Quantum Max Cut on a polyhedron of 16 triangles and 2 quadrilaterals, with weights

On 12 qubits, hᵢⱼ = (1 − SWAPᵢⱼ)/2 projects on a singlet. Bound the top eigenvalue λ of Σ w hᵢⱼ over the 28 edges:
w = 3 on 1–2, 1–6, 1–8, 1–9, 2–3, 2–5, 3–4, 3–9, 3–10, 4–11, 5–7, 5–11, 6–7, 7–8, 7–12, 9–12, 10–11, 11–12
w = 2 on 2–4, 2–6, 4–5, 5–6, 8–9, 8–12, 9–10, 10–12
w = 1 on 4–10, 6–8

Bounds are rounded outwards (lower ones down, upper ones up). Percentages come from the printed bounds, and the share of λ that the matching achieves is rounded down.

Any state's score bounds λ from below. A maximum cut, {1,3,5,8,10,12} | {2,4,6,7,9,11}, misses 1–8, 2–4, 2–6, 3–10, 4–11, 6–7, 8–12, 10–12, and scores 52/2 as a product state. Singlets on the matching 1–8, 2–5, 3–10, 4–11, 6–7, 9–12 leave 1/4 on the other edges, and score 18 + 54/4 = 31.5.

From above, a star of d edges has Σh ≤ (d+1)/2, so the positive parts of 2⟨h⟩ − 1 form a fractional matching. Its dual, yᵢ + yⱼ ≥ w with y = 5/2 on {1,7}, 3/2 on {2,3,4,5,9,10,11,12} and 1/2 on {6,8}, gives λ ≤ (72 + 18)/2 = 45.

Squares of Hermitian operators are nonnegative, and expand by h² = h and {hᵢⱼ, hᵢₖ} = (hᵢⱼ + hᵢₖ − hⱼₖ)/2. Images are under the 8 symmetries generated by (1 3)(4 6)(7 11)(8 10), (1 7)(2 5)(3 11)(9 12) and (1 3)(2 9)(4 8)(5 12)(6 10)(7 11).
  (6 − 2(h₁,₂ + h₁,₉) − 3(h₁,₆ + h₁,₈))² = 36 − 12(h₁,₂ + h₁,₉) − 16.5(h₁,₆ + h₁,₈) − 3(h₂,₆ + h₂,₈ + h₆,₉ + h₈,₉) − 2h₂,₉ − 4.5h₆,₈, weight 40, 4 images
  (7 − 2(h₁,₂ + h₂,₃ + h₂,₄ + h₂,₆) − 4h₂,₅)² = 49 − 14(h₁,₂ + h₂,₃ + h₂,₄ + h₂,₆) − 24h₂,₅ − 2(h₁,₃ + h₁,₄ + h₁,₆ + h₃,₄ + h₃,₆ + h₄,₆) − 4(h₁,₅ + h₃,₅ + h₄,₅ + h₅,₆), weight 15, 4 images
  (3 − 2(h₁,₂ + h₁,₆ + h₂,₆))² = 9 − 6(h₁,₂ + h₁,₆ + h₂,₆), weight 17, 8 images
  (3 − 2(h₂,₄ + h₂,₅ + h₄,₅))² = 9 − 6(h₂,₄ + h₂,₅ + h₄,₅), weight 6, 4 images
The weighted sum is ≥ 0, with constant 4×40×36 + 4×15×49 + 8×17×9 + 4×6×9 = 10140. Dropping non-edges, each coefficient of −h should reach 264w:
  8 edges like 1–2: 40×12 + 15×14 + 17×6 = 792
  8 edges like 1–6: 40×16.5 + 15×2 + 17×6 = 792
  8 edges like 2–4: 40×3 + 15×14 + 15×4 + 17×6 + 6×6 = 528
  2–5, 9–12: 2×15×24 + 2×6×6 = 792
  4–10, 6–8: 2×40×4.5 = 360
So λ ≤ 10140/264 < 38.4091.

Diagonalization certifies 35.4341 ≤ λ ≤ 35.4342. Measured from the lower end, the stars are 27% off and these squares 8.4%. At level k of a hierarchy, a semidefinite program finds the best sum of squares of degree-k polynomials in Paulis or swaps:
  Pauli level 1 (15 moments): λ ≤ 46.4668, 31% off
  swap level 1 (240 moments, 0.1 s): λ ≤ 36.2093, 2.2% off
  Pauli level 2 (240 moments, 0.3 s): λ ≤ 35.7792, 0.97% off

Uncertified ⟨h⟩ at swap level 1 (in brackets, the top eigenstate), for one edge of each symmetry class: 0.46 (0.39) on 1–2, 0.64 (0.69) on 1–6, 0.31 (0.27) on 2–4, 0.77 (0.87) on 2–5, 0.06 (0.0004) on 4–10. The relaxation puts 17.510 on the 55 pairs within {1…9,11,12}, where a total spin ≥ 1/2 allows (11 − 1)(11 + 3)/8 = 17.5. That constraint with its symmetry images gives 36.2050, closing 1% of the gap.

Total spin 6 scores 0. For each lower total spin S, the top eigenvalue, and its bound from swap level 1 with ⟨hS²⟩ = S(S+1)⟨h⟩ imposed:
  S = 5, irrep [11,1], dimension 12 − 1 = 11: x/2 ≈ 10.162, where x² − 28x + 156 = 0; bound 10.335
  S = 4, irrep [10,2], dimension 66 − 12 = 54: 19.080; bound 19.856
  S = 3, irrep [9,3], dimension 220 − 66 = 154: 25.733; bound 27.173
  S = 2, irrep [8,4], dimension 495 − 220 = 275: 31.441; bound 32.413
  S = 1, irrep [7,5], dimension 792 − 495 = 297: 33.927; bound 35.456
  S = 0, irrep [6,6], dimension 924 − 792 = 132: 35.434; bound 36.185
Only S = 0 and 1 have bounds reaching λ.

By the printed squares alone, the matching achieves 31.5/38.4091 ≥ 82.0% of λ.